Ising network of six spins with a mode that stretches two bonds

With Pauli matrices X, Y, Z, and no cut-off on the quanta, whose energy is the unit,
H = h + a†a + gV(a + a†), g = 0.5,
h = X₁ + X₂ + X₃ + X₄ + X₅ + X₆ + 0.5(Z₁Z₂ + Z₂Z₃ + Z₂Z₄ + Z₂Z₅ + Z₃Z₄ + Z₃Z₆ + Z₄Z₅ + Z₅Z₆),
V = Z₂Z₄ + Z₅Z₆.
Enclose the lowest energy E.

Bounds are rounded outwards (lower ones down, upper ones up). Gaps come from the printed numbers.

h has the lowest level −6.467. With |A|² = A†A, dropping |a + gV|² leaves h − 0.25V² ≥ −6.994, where
V² = 2 + 2Z₂Z₄Z₅Z₆.
The bound ignores the commutators
C = [h, V] = −2i(Y₂Z₄ + Z₂Y₄ + Y₅Z₆ + Z₅Y₆),
D = [V, C] = −4(X₂ + X₄ + X₅ + X₆),
C†C = 16 + 8(X₂X₄ + X₅X₆) + 8(Y₂Z₄Y₅Z₆ + Y₂Z₄Z₅Y₆ + Z₂Y₄Y₅Z₆ + Z₂Y₄Z₅Y₆).

Eigenstates have ⟨[H, Va]⟩ = ⟨(C − V)a − gV²⟩ = 0. Adding cg times this and its adjoint turns the square into |a + g(1 − c)V − gcC|², and leaves h − g²[(1 + c²)V² − c(1 − c)D + c²C†C]. Its lowest level, a lower bound on E for any c, is at least −6.840 at c = 0.05, −6.742 at 0.1, −6.701 at 0.15, −6.720 at 0.2 and −6.804 at 0.25 (near the best of eleven values tried, 30 ms in all). For c = 0.15 the operator is
h − 0.255625V² + 0.031875D − 0.005625C†C = −0.60125 + X₁ + X₃ + 0.8725(X₂ + X₄ + X₅ + X₆) + 0.5(Z₁Z₂ + Z₂Z₃ + Z₂Z₄ + Z₂Z₅ + Z₃Z₄ + Z₃Z₆ + Z₄Z₅ + Z₅Z₆) − 0.045(X₂X₄ + X₅X₆) − 0.045(Y₂Z₄Y₅Z₆ + Y₂Z₄Z₅Y₆ + Z₂Y₄Y₅Z₆ + Z₂Y₄Z₅Y₆) − 0.51125Z₂Z₄Z₅Z₆.

The adiabatic bound works with the coordinate q = (a + a†)/2 instead. The zero-point energy of an oscillator of frequency κ gives a†a ≥ (1 − κ²)q² − (1 − κ)/2, and what is left can be minimized at each q. The lowest level of h + qV is concave in q, so it lies above its chords, and its slope is at most 2 in size. At q = −1.2, −1, …, 1.2 it is at least −6.726, −6.588, −6.486, −6.422, −6.398, −6.413, −6.467, −6.558, −6.685, −6.844, −7.033, −7.248, −7.487. With κ = 0.55 the worst piece is −6.277 − 0.945q + 0.6975q² − 0.225, at q ≈ 0.677, so E ≥ −6.823. A finer and wider grid gives −6.819 at κ = 0.55, and a coherent state at q = 0.35 gives E ≤ −6.527.

Ritz gives −6.591 with 1 quantum, −6.6166 with 2 and −6.62286 with 4. From below, E ≥ x if every 64×64 pivot Fₙ = h + n − x − (n + 1)g²VFₙ₊₁⁻¹V is positive, where a completed square shows Fₙ ≥ n/2 for large n. With that and Ritz at 17 quanta, E is in [−6.6229959, −6.6229958] (0.1 s). Relative to the shift from h's level (≈ 0.156) the gaps are 238% (square), 50% (commutator) and 126% (adiabatic).

uncertified means | h | V² | D | C†C
lowest level at c = 0 | −6.43 | 2.26 | 14.60 | 27.35
at c = 0.15 | −6.43 | 2.23 | 14.36 | 28.25
Ritz state, with ⟨a†a⟩ ≈ 0.12 | −6.35 | 2.18 | 13.99 | 30.50

As g varies, with the lower bounds on the left:
g | square | commutator (c) | adiabatic (κ) | E | coherent state
0.125 | −6.498 | −6.480 (0.15) | −6.521 (0.94) | [−6.475, −6.474] | −6.468
0.25 | −6.592 | −6.520 (0.15) | −6.593 (0.85) | [−6.500, −6.499] | −6.475
0.375 | −6.754 | −6.591 (0.15) | −6.690 (0.7) | [−6.546, −6.545] | −6.491
0.5 | −6.994 | −6.701 (0.15) | −6.819 (0.55) | [−6.623, −6.622] | −6.527
0.75 | −7.757 | −7.137 (0.15) | −7.331 (0.2) | [−7.005, −7.004] | −6.882
1 | −8.991 | −8.236 (0.1) | −8.569 (0.1) | [−8.135, −8.134] | −8.085